The lowest [3,1]Fᵉ level of four electrons on a many-valley donor of charge 6, by projecting the repulsion

In an isotropic effective-mass model, four electrons with spin and valley labels are bound to a fixed charge Z = 6. In the continuum and in effective hartree, H = Σᵢ(pᵢ²/2 − 6/rᵢ) + Σᵢ<ⱼ 1/rᵢⱼ. The sector [3,1]Fᵉ has an orbital function of Young symmetry [3,1] (three electrons can share an orbital, but not four), L = 3 and even parity, with multiplets at E₁ ≤ E₂ ≤ …. Enclose E₁.

Bounds and ranges are rounded outwards (lower ends down, upper ends up), with the blocks' levels rounded down. The shares kept and each step's gap come from the printed numbers.

Without repulsion the orbitals lie at −18/n², and [3,1]Fᵉ begins with 1s²2p4f (two levels) at −41.625. So E₁ ≥ −41.625. As Z → ∞ the lowest level becomes 1s²2p4f. The hydrogenic Slater integrals of 1s²2p4f, in units of Z, are F⁰ = 5/8 for 1s²; F⁰ = 59/243, G¹ = 112/2187 for 1s2p; F⁰ = 122069/1953125, G³ = 704/48828125 for 1s4f; F⁰ = 14713/236196, F² = 4085/413343, G² = 4784/1594323, G⁴ = 1040/531441 for 2p4f.

For a projector P on pair functions, Cauchy–Schwarz gives 1/r₁₂ ≥ P(P r₁₂ P)⁻¹P (Bazley). With a single function this replaces ⟨1/r₁₂⟩ by 1/⟨r₁₂⟩. At Z = 6 the six pairs of 1s²2p4f [3,1]Fᵉ are:
pair | number | ⟨1/r₁₂⟩ | ⟨r₁₂⟩ | share kept
1s² [2]S | 1 | F⁰ = 3.750 | 0.3646 | 73%
1s2p [1,1]P° | 1.5000 | F⁰ − G¹/3 = 1.354 | 0.8969 | 82%
1s2p [2]P° | 0.5000 | F⁰ + G¹/3 = 1.559 | 0.8514 | 75%
1s4f [1,1]F° | 0.1696 | F⁰ − G³/7 = 0.3750 | 3.010 | 89%
1s4f [2]F° | 1.8304 | F⁰ + G³/7 = 0.3750 | 3.010 | 89%
2p4f [1,1]Fᵉ | 0.3305 | F⁰ − F²/5 + 3G²/35 − G⁴/21 = 0.3629 | 3.121 | 88%
2p4f [2]Fᵉ | 0.6695 | F⁰ − F²/5 − 3G²/35 + G⁴/21 = 0.3609 | 3.123 | 89%
Summed over pairs, that keeps 5.99 of a repulsion of 7.67.

Let P cover all pairs from 1s, 2p, 4f, so that an electron outside this set feels no repulsion. Lower all omitted orbitals of each l to the first of them, written for instance ≥3d (Fox). This comparison Hamiltonian splits into blocks. The inner block, with all four in the set, has 30 states, starting at −35.628. The others have infinitely degenerate levels. Here are the lowest few, one for each symmetry of the core, which is named by its largest component:
1s² [2]S + ≥3d, ≥3d: −33.248 − 18/9 − 18/9 ≥ −37.248
1s²2p [2,1]P° + ≥5f: −35.488 − 18/25 ≥ −36.208
1s²2p [3]P° + ≥5f: −35.399 − 18/25 ≥ −36.119
1s²4f [2,1]F° + ≥3p: −33.708 − 18/9 ≥ −35.708
The first undercuts −35.628, so E₁ ≥ −37.248.

Next we add hydrogenic shells or compact orbitals r^(l+j) exp(−12r), j = 0, 1, …, whose one-electron levels are also replaced by lower bounds. Compact (1,1) means one s and one p in all. At each step E₁ lies above the lesser of the two block columns, and below full CI in the same orbitals, all verified in interval arithmetic. Gaps are relative to 6.878, the best CI energy's rise above −41.625, and times leave out the integrals and the other moves.
step | added | states | inner block's lowest level | lowest other block | CI | gap | seconds | other moves tried, and their gaps
1 | 1s, 2p, 4f | 30 | −35.628 | [2]S + ≥3d, ≥3d at −37.248 | −33.953 | 48% | 0.3 | –
2 | 3d, 5f–6f | 992 | −35.768 | [2,1]P° + ≥7f at −35.851 | −34.223 | 24% | 0.9 | compact (1,1): 39%
3 | compact (1,1) | 1818 | −35.209 | [2,1]P° + ≥7f at −35.292 | −34.310 | 14% | 0.6 | 7f: 22%
4 | compact (2,2,1) | 4859 | −35.006 | [2,1]P° + ≥7f at −35.088 | −34.432 | 9.5% | 1.4 | 7f: 13%
5 | 3p, 7f | 11205 | −34.978 | [2,1]P° + ≥8f at −34.973 | −34.693 | 4.1% | 2.4 | compact (3,3,2,1): 7.1%
6 | compact (3,3,2,1) | 31772 | −34.897 | [2,1]P° + ≥8f at −34.891 | −34.729 | 2.4% | 6.7 | 4p, 8f: 3.8%
7 | compact (5,4,3,2) | 76827 | −34.856 | [2,1]P° + ≥8f at −34.850 | −34.747 | 1.6% | 17 | –
Step 2 moves the limiting block's ≥3d to ≥4d for two electrons, worth 18(1/9 − 1/16 + 1/9 − 1/16) = 1.75, and the bound, now set by [2,1]P° + ≥7f, gains 1.397. Step 5 moves the limiting block's ≥7f to ≥8f, worth 18(1/49 − 1/64) = 0.0861, and the bound, now set by the inner block, gains 0.110. Thus −34.856 ≤ E₁ ≤ −34.747, from step 7.

These diagnostics are uncertified, and use unrounded values. The last CI state's repulsion of 6.02 comes mainly from the pair symmetries below. The fourth column is the share that the projection misses in each step's own CI state. The last is how far the lowest inner level, whichever state that then is, falls if this symmetry's repulsion is dropped.
symmetry | pairs | repulsion | missed at steps 1–7 | fall
[2]S | 1.00 | 3.43 | 27%, 27%, 6.4%, 3.0%, 3.0%, 2.1%, 1.7% | 3.52
[1,1]P° | 1.50 | 1.48 | 18%, 18%, 11%, 5.7%, 2.2%, 1.0%, 0.45% | 1.67
[2]P° | 0.50 | 0.539 | 25%, 24%, 15%, 7.0%, 3.2%, 1.6%, 1.0% | 2.39
[2]F° | 1.83 | 0.351 | 11%, 0.15%, 0.15%, 0.15%, 0.15%, 0.16%, 0.16% | 0.510
[2]Fᵉ | 0.67 | 0.125 | 11%, 0.83%, 0.84%, 0.85%, 1.6%, 1.6%, 1.5% | 0.188
[1,1]Fᵉ | 0.33 | 0.0621 | 12%, 0.76%, 0.77%, 0.78%, 1.6%, 1.5%, 1.5% | 0.156
In all 0.073 is missed, 79% of it in [2]S pairs, against a last gap of 0.109. Traces aside, the CI state (in brackets, the inner block's) has 1.999 (1.999) s, 1.001 (1.001) p and 1.000 (1.000) f electrons, and in unscreened orbitals it includes 47% (48%) 1s²2p5f, 31% (33%) 1s²2p4f, 8.5% (6.1%) 1s²3p5f and 5.8% (4.4%) 1s²3p4f.

A core with L = 0 and even parity can't couple with a free electron to Fᵉ. The [3,1]Fᵉ continuum starts at the lowest [2,1]P° level of three electrons, which a separate calculation puts in [−34.49, −34.48]. So E₁ is bound by 0.25 to 0.38. With the inner block's next level in place of its lowest, the best step gives only E₂ ≥ −34.850, which proves no gap above E₁.

Beyond first order, Δ = E₁ + (37/32)Z² − 1.27879Z lies in [−0.904, −0.794]. Projection and CI at other charges give:
Z = 4 (1s, 2p–4p, 3d–4d, 4f–8f + 9 compact): E₁ in [−14.343, −14.197], Δ in [−0.959, −0.812]
Z = 10 (1s, 2p–3p, 3d, 4f–6f + 14 compact): E₁ in [−103.824, −103.605], Δ in [−0.987, −0.767]